A ±J spin glass on the triangular lattice, repeating every 12 sites

The infinite triangular lattice consists of the integer points (x, y), with metric R² = x² + xy + y². Spins σ = ±1 have H = −Σ J σσ′, with bonds on the pairs at R² = 1. The couplings have periods (4,0) and (0,3). Counting x from 0 along each row, the rows y = 0 to 2 of a cell are abcd, efgh, ijkl. Two letters name a bond, which may cross into the next cell. Unless listed, J = 1.

Sample 1: J = −1 on ae, bc, dg, di, fi, fj, gk, il, jk, kl.
Sample 2: J = −1 on ah, aj, bc, bj, cf, dh, ei, il, jk, kl.
Sample 3: J = −1 on ad, ai, aj, bc, bj, bk, cd, cf, ck, di, dl, ef, fg, gj, gk, ij, il, kl.
Sample 4: J = −1 on ad, bc, ck, dl, el, gk.

Bound each sample's ground-state energy per cell, E₀, over all configurations of the infinite lattice.

Per cell, E = −S + 2W, where S is the sum of the strengths |J|, and W is that sum over the broken (positive) terms. A loop with a negative product of J is frustrated: it must break a bond. If such loops are weighted so that those through each term add to at most its strength, their total weight is at most W. Those tried here repeat no letter, and loops must close in the infinite lattice.

Sample 1 has S = 36. Its shortest candidates have 3 terms (abe, adi, aeh, bcf, bck, bjk, cdg, ckl, dgh, efi, eil, fgj, ghk, hkl), and the best weights give W ≥ 9. Breaking ad, ae, bf, bk, cd, ei, fg, gh, kl in every cell would pay for these, but gives ahdi no break. Allowing up to 4, 5 terms (38, 68 candidates) gives 19/2, 10.
The certificate puts weight 1 on abe, bjk, bcf, ckl, cdg, efi, fgj, ghk, ahdi, adlij. So E₀ ≥ −36 + 2·10 = −16.
Setting σ = +1 on the whole cell breaks ae, bc, dg, di, fi, fj, gk, il, jk, kl, so W = 10 and E₀ = −16. The shortest loops proved 90% of W. A ground state can break terms with spare strength only at zero density, and here these are eh, el, hl.

Sample 2 has S = 36. Its shortest candidates have 3 terms (aeh, aij, bck, cfg, ckl, dgh, dil, efi, gjk, hkl), and the best weights give W ≥ 9. Breaking ae, ai, bc, cf, dg, di, ef, gj, kl in every cell would pay for these, but gives abeh no break. Allowing up to 4, 5, 6 terms (36, 86, 170 candidates) gives 9, 9, 10.
The certificate puts weight 1 on aeh, bck, cfg, dgh, gjk, hkl, abji, beif, cdil, adlefj. So E₀ ≥ −36 + 2·10 = −16.
Setting σ = +1 on the whole cell breaks ah, aj, bc, bj, cf, dh, ei, il, jk, kl, so W = 10 and E₀ = −16. The shortest loops proved 90% of W.

Sample 3 has S = 36. Its shortest candidates have 3 terms (adh, adi, aij, bck, bef, cdg, dil, efi, eil, fij, ghk, hkl), and the best weights give W ≥ 7. Breaking ad, bc, cd, ef, hk, ij, il in every cell would pay for these, but gives bfck no break. Allowing up to 4 terms (30 candidates) gives 8.
The certificate puts weight 1/2 on aij, adh, adi, bef, dil, eil, efi, fij, ghk, hkl, bfck, bckj, bclk, cgdl, cdhg, cdgf. So E₀ ≥ −36 + 2·8 = −20.
Setting σ = +1 only on d, f, j, k breaks ai, bc, bf, dg, dh, fi, hk, il, so W = 8 and E₀ = −20. The shortest loops proved 88% of W. Strength is spare on ab, ae, ah, aj, be, bj, eh, el, fg, fj, gj, gk, hl, jk.

Sample 4 has S = 36. Its shortest candidates have 3 terms (adh, adi, bcf, cdl, ckl, dil, ehl, eil, ghk, gjk), and the best weights give W ≥ 6.
The certificate puts weight 1 on adh, bcf, ckl, dil, ehl, ghk. So E₀ ≥ −36 + 2·6 = −24.
Setting σ = +1 on the whole cell breaks ad, bc, ck, dl, el, gk, so W = 6 and E₀ = −24. Strength is spare on ab, ae, ai, aj, be, bj, bk, cd, cg, dg, ef, ei, fg, fi, fj, gj, ij, jk.

All this took 0.3 s, with the cell's loops already listed.